Can HeH₁₀¹¹⁺ as a centred octahedron with a larger concentric tetrahedron hold together at any size?

Nucleus 1 (charge 2) is at the origin; nuclei 2–7 (charge 1) are 0.8a from the origin along ±x, ±y and ±z; nuclei 8–11 (charge 1) are 1.2a from the origin along (1,1,1), (1,−1,−1), (−1,1,−1) and (−1,−1,1). They are held fixed. An electron in ℝ³, at distances r₁, …, r₁₁ from them, has H = −½Δ − 2/r₁ − 1/r₂ − … − 1/r₁₁ in atomic units. Does its ground energy E(a), plus the nuclear repulsion, ever fall below He⁺'s −2? If the charges are multiplied by t, below which t* does some size fall under the scaled atom's −2t²?

Bounds are rounded outwards (lower ones down, upper ones up), with coefficients of −1/a² rounded up and sizes after "up to" rounded down. The gap comes from the printed bounds.

The point group Td makes the sites within {2–7} and {8–11} equivalent. The repulsion is u/a with u = 12/0.8 + 12/0.986 + 12/1.13 + 8/1.2 + 3/1.6 + 12/1.79 + 6/1.96, which with exact distances is between 56.1 and 56.2. So HeH₁₀¹¹⁺ can be bound only where B = a(−2 − E) exceeds u.

Large a. For any vector field F, ‖∇ψ + Fψ‖² ≥ 0 shows that E is above the least value of W = potential + ½div F − ½F². Take F radial, of size Z(1 − r²/(0.4a)²), within 0.4a of each nucleus Z, and zero elsewhere. There the other charges Z′, at distances xa, attract by at most Φ/a + Gr/a², with Φ = Σ Z′/x and G = Σ Z′/(x(x − 0.4)). So W ≥ −Z²/2 − Φ/a − Gr/a² + (Z²r²/2 − 2Zr)/(0.4a)². Minimizing over r leaves −Z²/2 − Φ/a − (2 + 0.16G/Z)²/(0.32a²). Outside, W is harmonic, and it jumps up on leaving a sphere, so it is no lower. With exact distances and Φ and G rounded up, E is above the least of these:
site 1: Φ = 6/0.8 + 4/1.2 ≈ 10.84 and G = 6/(0.8×0.4) + 4/(1.2×0.8) ≈ 22.92, giving −2 − 10.84/a − 46/a²;
site 2: Φ = 2/0.8 + 2/0.986 + 4/1.13 + 1/1.6 + 2/1.79 ≈ 9.81 and G = 2/(0.8×0.4) + 2/(0.986×0.586) + 4/(1.13×0.731) + 1/(1.6×1.2) + 2/(1.79×1.39) ≈ 15.88, giving −0.5 − 9.81/a − 64.5/a²;
site 8: Φ = 3/0.986 + 2/1.2 + 3/1.79 + 3/1.96 ≈ 7.93 and G = 3/(0.986×0.586) + 2/(1.2×0.8) + 3/(1.79×1.39) + 3/(1.96×1.56) ≈ 9.48, giving −0.5 − 7.93/a − 38.7/a².

Small a. E rises with a (Lieb–Simon) from the united atom's −72, so B ≤ u up to a = 56.1/70 ≥ 0.8. Birman–Schwinger floors carry that on. They keep one shell of Sturmians a site, and overstate the attraction by giving all later shells the next one's strength, 1/2:
E(0.8) ≥ −24.7 covers a ≤ 56.1/22.7, so up to 2.4.
From 2.4 on, the large-a formula gives B ≤ 33.1 ≤ 56.1. So no size of this HeH₁₀¹¹⁺ is bound. It takes one step with one shell (10 ms) and one step with 2 shells (20 ms).

Charges times t, at size a/t, have t² times the energy and t³ times the repulsion, so t* = sup B/u. (Below it the cluster beats one atom and bare nuclei, though it may still break up in other ways.) The floors below use 17 shells, or where starred Neumann bracketing with a sphere around each nucleus. Between rows E rises, and a²E lies above its chord, being a minimum of functions linear in a. That gives a ceiling on B throughout the stretch from the row before. The last column, from Gaussians, is uncertified.
a | E ≥ | B ≤ | B ≤, throughout | B ≈
0.3 | −28.77 | 8.1 | 8.7 | 8.0
0.6 | −18.09 | 9.7 | 9.7 | 9.6
0.9 | −13.44 | 10.3 | 10.3 | 10.3
1.2 | −10.83 | 10.6 | 10.6 | 10.6
1.5 | −9.154 | 10.8 | 10.8 | 10.7
1.8 | −8.001 | 10.9 | 10.9 | 10.8
2.4 | −6.525 | 10.9 | 11.0 | 10.8
3 | −5.633 | 10.9 | 11.0 | 10.8
3.6 | −5.042 | 11.0 | 11.0 | 10.8
4.8 | −4.322 | 11.2 | 11.3 | 10.8
6 | −3.913 | 11.5 | 11.6 | 10.8
7.2 | −3.664 | 12.0 | 12.0 | 10.8
9 | −3.453 | 13.1 | 13.1 | 10.8
12 | −3.210* | 14.6 | 14.6 | 10.8
15 | −2.918* | 13.8 | 14.6 | 10.8
Beyond 15, the large-a formula gives B ≤ 14. As a → ∞, He⁺'s 1s orbital takes B to its Φ, at least 10.8. The ceiling 14.6 comes from 12 ≤ a ≤ 15. So 10.8/56.2 ≤ t* ≤ 14.6/56.1, or t* is in [0.192, 0.261], a gap of 36% of the lower end.